How low can the lattice energy of rigid-ion Li₂MoO₄ be, over all crystal structures?

Ions are modelled as classical hard spheres with central point charges: Li⁺ of radius 0.75 Å, Mo⁶⁺ of radius 0.45 Å and O²⁻ of radius 1.4 Å. Two ions that don't overlap have the energy Z_i Z_j/r, with r in Å, so the unit is e²/(4πε₀ Å), about 14.4 eV. The radii only define a model, which needn't reproduce a real compound. Bound E₀, the infimum of the Ewald energy per formula unit over all periodic arrangements with the composition Li₂MoO₄, at any density and with any cell.

Bounds are rounded outwards (lower ones down, upper ones up), and the separate crystals' energies up. Gaps come from the printed bounds, as does the final percentage saved, which is rounded up.

Onsager spreads each charge over its ion's surface. By Newton's theorem no pair energy changes, and the total with the self-energies Z²/(2R) is a nonnegative field energy. So E₀ ≥ −(2/0.75 + 36/0.45 + 16/1.4)/2 ≈ −(2.6667 + 80 + 11.4286)/2 ≥ −47.1. Shells of like sign may overlap, since that only lowers their repulsion. So the cations' shells can grow by δ if the anions' shrink by δ. The best δ solves 2/(0.75 + δ)² + 36/(0.45 + δ)² = 16/(1.4 − δ)², and δ = 0.67 gives E₀ ≥ −(2/1.42 + 36/1.12 + 16/0.73)/2 ≈ −(1.4085 + 32.1429 + 21.9178)/2 ≥ −27.74.

The contact distances are Li–Li 1.5, Li–Mo 1.2, Li–O 2.15, Mo–Mo 0.9, Mo–O 1.85, O–O 2.8, and the radius ratios are 0.54 and 0.32. Each structure type (or its antitype) below has its free parameters tuned within a range and is shrunk until ions touch. Only the nearest shells are listed.
type | O around Li | O around Mo | touching, to 0.5% | volume (Å³) | E, at most
K₂NiF₄ (c/a = 3.16) | 1 at 2.15, 4 at 2.81 | 6 at 1.98, 16 at 4.43 | Li–O, O–O | 98.3 | −20.12
spinel | 6 at 2.16, 8 at 3.72–3.74 | 4 at 1.85, 12 at 3.57 | Mo–O | 79.9 | −19.73
The first is I4/mmm with a = 3.962 and c/a = 3.161, Li at (0, 0, 0.33), Mo at (0, 0, 0), O at (0, 1/2, 0) and (0, 0, 0.158). Separate crystals, Li₂O (fluorite type, −2.343) + MoO₃ (ReO₃ type, −18.089), give −20.43, which is lower.
The K₂NiF₄ type lies 7.62 above the better smearing bound. No shells overlap in it, so all of that is field energy.

More generally, replace each pair energy by a smooth h_ij(r) that is no larger beyond contact. If the matrix of Fourier transforms ĥ_ij(k) is positive semidefinite, the sum of h over all pairs and self-pairs is a sum of squares over k, so E₀ ≥ −[2h_LiLi(0) + h_MoMo(0) + 4h_OO(0)]/2. A semidefinite program takes h_ij as a Gaussian-smoothed pair energy plus a polynomial in r² times a Gaussian, and interval arithmetic verifies it. Its dual is the relaxed optimum, a set of neighbour shells (uncertified, and counted only above 0.02 neighbours) that no crystal need have. Gaps are relative to the best lattice energy found.
method | O touching Li | O touching Mo | h_LiLi(0), h_MoMo(0), h_OO(0) | lower bound | gap | seconds (per Gaussian width)
ionic radii | – | – | 1.333, 80.000, 2.857 | −47.1 | 131% | –
shifted radii | – | – | 0.704, 32.143, 5.479 | −27.74 | 36% | –
degree 3 | 1.41 | 8.7 | 0.556, 24.035, 5.270 | −23.12 | 13% | 0.9
degree 7 | 1.15 | 7.13 | 0.536, 22.996, 5.196 | −22.43 | 9.8% | 2.6
degree 15 | 1.15 | 7.06 | 0.535, 22.939, 5.189 | −22.39 | 9.6% | 4.9
degree 23 | 1.15 | 7.05 | 0.535, 22.938, 5.189 | −22.39 | 9.6% | 7.9
So −22.39 ≤ E₀ ≤ −20.43.

nearest shells | relaxed optimum | K₂NiF₄ type
Li around Li | 1.62 at 4.14, 6.21 at 5.07 | 4 at 3.44, 4 at 3.96
Mo around Li | 1.07 at 3.85, 0.88 at 6.35 | 4 at 3.52, 1 at 4.13
O around Li | 1.15 at 2.15, 4.09 at 4.15 | 1 at 2.15, 4 at 2.81
Mo around Mo | 7.98 at 3.56, 6.67 at 4.42 | 4 at 3.96, 4 at 5.60
O around Mo | 7.05 at 1.85, 29.3 at 3.85 | 6 at 1.98, 16 at 4.43
O around O | 12.3 at 2.80, 13.3 at 4.27 | 6 at 2.80, 2 at 3.63
Without the hard cores between like charges, the bound falls to −24.87, and the optimum has O–O pairs at 1.96.

So forming Li₂MoO₄ from the separate crystals above can save at most 9.6% of their lattice energy.